The first gap of a non-separable two-dimensional optical lattice, without searching the zone

An atom in the infinite continuum has H = −(∂x² + ∂y²) + V, of period 2π in each coordinate, with

V = −1.5 C₁ − 1.5 C₂ − 0.8 C₃ + 1.5 C₄
C₁ = cos x
C₂ = cos y
C₃ = cos 2x
C₄ = cos x cos y

All quantities are dimensionless, and Eₙ(k) is the nth Bloch level. Bound Δ = min E₂(k) − max E₁(k).

Bounds are rounded outwards (lower ones down, upper ones up). Percentages and bounds on Δ come from the printed numbers.

First compare with separable potentials. For factors in [−1, 1], a product falls short of 1 by at most the sum of their shortfalls, and is at most the mean of their squares. Both bounds are exact at the origin:

−1 + cos x + cos y ≤ C₄ ≤ 1/2 + (1/4) cos 2x + (1/4) cos 2y
V ≥ V₋ = −1.5 − 0.8 cos 2x
V ≤ V₊ = 0.75 − 1.5 cos x − 0.425 cos 2x − 1.5 cos y + 0.375 cos 2y

Their bands are sums of one-dimensional bands, whose edges are periodic or antiperiodic levels. Leaving out the constants:

axis | V₋: band 1 starts above | V₋: band 2 starts above | V₊: band 1 ends below
x | −0.079 | 0.147 | −0.830
y | 0.000 | 0.250 | −0.610

So E₁ ≤ 0.75 − 0.83 − 0.61 = −0.69 and, exciting along x, E₂ ≥ −1.5 + 0.147 = −1.353. These bounds overlap, so they don't decide whether there is a gap.

Next put walls at x, y = ±π. Every Bloch state is allowed by free (Neumann) walls, and every state within hard (Dirichlet) walls obeys any Bloch condition. So at all k, E₂ is at least the second free level N₂, and E₁ at most the first hard level D₁. The box's states separate by parity. Term by term V ≥ −(1.5×1 + 1.5×1 + 0.8×1 + 1.5×1) = −5.3, and subdividing the cell proves V ≥ v = −2.31.

The factor cosⁿ(x/2) vanishes on the walls, and has ⟨−∂x²⟩ = n²/(8n − 4) and ⟨cos hx⟩ = n!²/[(n − h)!(n + h)!]. The product with n = 3 and 1 has kinetic energy 9/20 + 1/4, and ⟨C₁⟩ = 3/4, ⟨C₂⟩ = 1/2, ⟨C₃⟩ = 3/10 and ⟨C₄⟩ = 3/8. So D₁ ≤ −0.852.

N₂ is the least of the second all-even free level and the other parities' lowest ones. To see how one is bounded, take the lowest that is odd only in y.

function | kinetic energy t | mean square
f₁ = sin(y/2) | 0.25 | 1/2
f₂ = cos x sin(y/2) | 1.25 | 1/4
f₃ = sin(3y/2) | 2.25 | 1/2
f₄ = cos x sin(3y/2) | 3.25 | 1/4
f₅ = cos 2x sin(y/2) | 4.25 | 1/4
f₆ = cos 2x sin(3y/2) | 6.25 | 1/4
f₇ = cos 3x sin(y/2) | 9.25 | 1/4

C₁f₁ = f₂
C₂f₁ = −(1/2) f₁ + (1/2) f₃
C₃f₁ = f₅
C₄f₁ = −(1/2) f₂ + (1/2) f₄
Vf₁ = 0.75 f₁ − 2.25 f₂ − 0.75 f₃ + 0.75 f₄ − 0.8 f₅
C₁f₂ = (1/2) f₁ + (1/2) f₅
C₂f₂ = −(1/2) f₂ + (1/2) f₄
C₃f₂ = (1/2) f₂ + (1/2) f₇
C₄f₂ = −(1/4) f₁ + (1/4) f₃ − (1/4) f₅ + (1/4) f₆
Vf₂ = −1.125 f₁ + 0.35 f₂ + 0.375 f₃ − 0.75 f₄ − 1.125 f₅ + 0.375 f₆ − 0.4 f₇

Orthogonal to f₁ and f₂, H ≥ t + v ≥ 2.25 − 2.31 = −0.06. So E = −0.89 is a lower bound if the Schur complement of H − E on f₁ and f₂ is nonnegative. Each other function lowers that by at most the product of its couplings over t + v − E, which leaves 1/2 × [[a, b], [b, c]], with
a = 1.89 − 0.5625/0.83 − 0.28125/1.83 − 0.32/2.83 ≥ 0.945
c = 1.245 − 0.140625/0.83 − 0.28125/1.83 − 0.6328125/2.83 − 0.0703125/4.83 − 0.08/7.83 ≥ 0.673
|b| = |−1.125 + 0.28125/0.83 + 0.28125/1.83 − 0.45/2.83| ≤ 0.792
As a > 0 and ac ≥ b², this level is at least −0.89. That is above the −1.353 from V₋.

In large bases of sines and cosines, Ritz's method and a Schur complement, with V ≥ −2.31 on the omitted functions, give:

walls | first function | its energy | lowest level | second level
free | 1 | 0 | [−1.083, −1.082] | [−0.196, −0.195]
free | sin(y/2) | 1 | [−0.60447, −0.60446] | –
free | sin(x/2) | 1 | [−0.320, −0.319] | –
free | sin(x/2) sin(y/2) | 2.375 | [1.373, 1.374] | –
hard | cos(x/2) cos(y/2) | −0.625 | [−0.91881, −0.91880] | –

So N₂ ≥ −0.60447, from the sin(y/2) level, D₁ ≤ −0.91880, and Δ ≥ 0.31433. Conversely, E₂ ≤ −0.60446 at k = (0, 1/2) and E₁ ≥ −0.91881 at (1/2, 1/2), so Δ ≤ 0.31435. Reflected in the walls, a box's states are Bloch states, and here the walls lose nothing within the precision. Smaller bases, with at least one function for each level, fall short of that upper bound on Δ as follows.

kinetic energy up to | free functions | N₂ ≥ | D₁ ≤ | Δ ≥ | relative shortfall | time
1 | 6 | −2.05 | −0.62 | −1.43 | 555% | 21 ms
2.5 | 13 | −0.87 | −0.88 | 0.01 | 97% | 36 ms
5 | 22 | −0.614 | −0.880 | 0.266 | 15% | 25 ms
10 | 39 | −0.6047 | −0.9172 | 0.3125 | 0.59% | 22 ms
20 | 71 | −0.60447 | −0.91874 | 0.31427 | 0.025% | 29 ms
40 | 139 | −0.60447 | −0.91880 | 0.31433 | 0.0064% | 36 ms

Moving one pair of walls to 0 and 2π gives N₂ ≥ −1.046 and D₁ ≤ −0.315 for x; N₂ ≥ −0.975 and D₁ ≤ −0.6 for y. Each of these fails to separate the bands.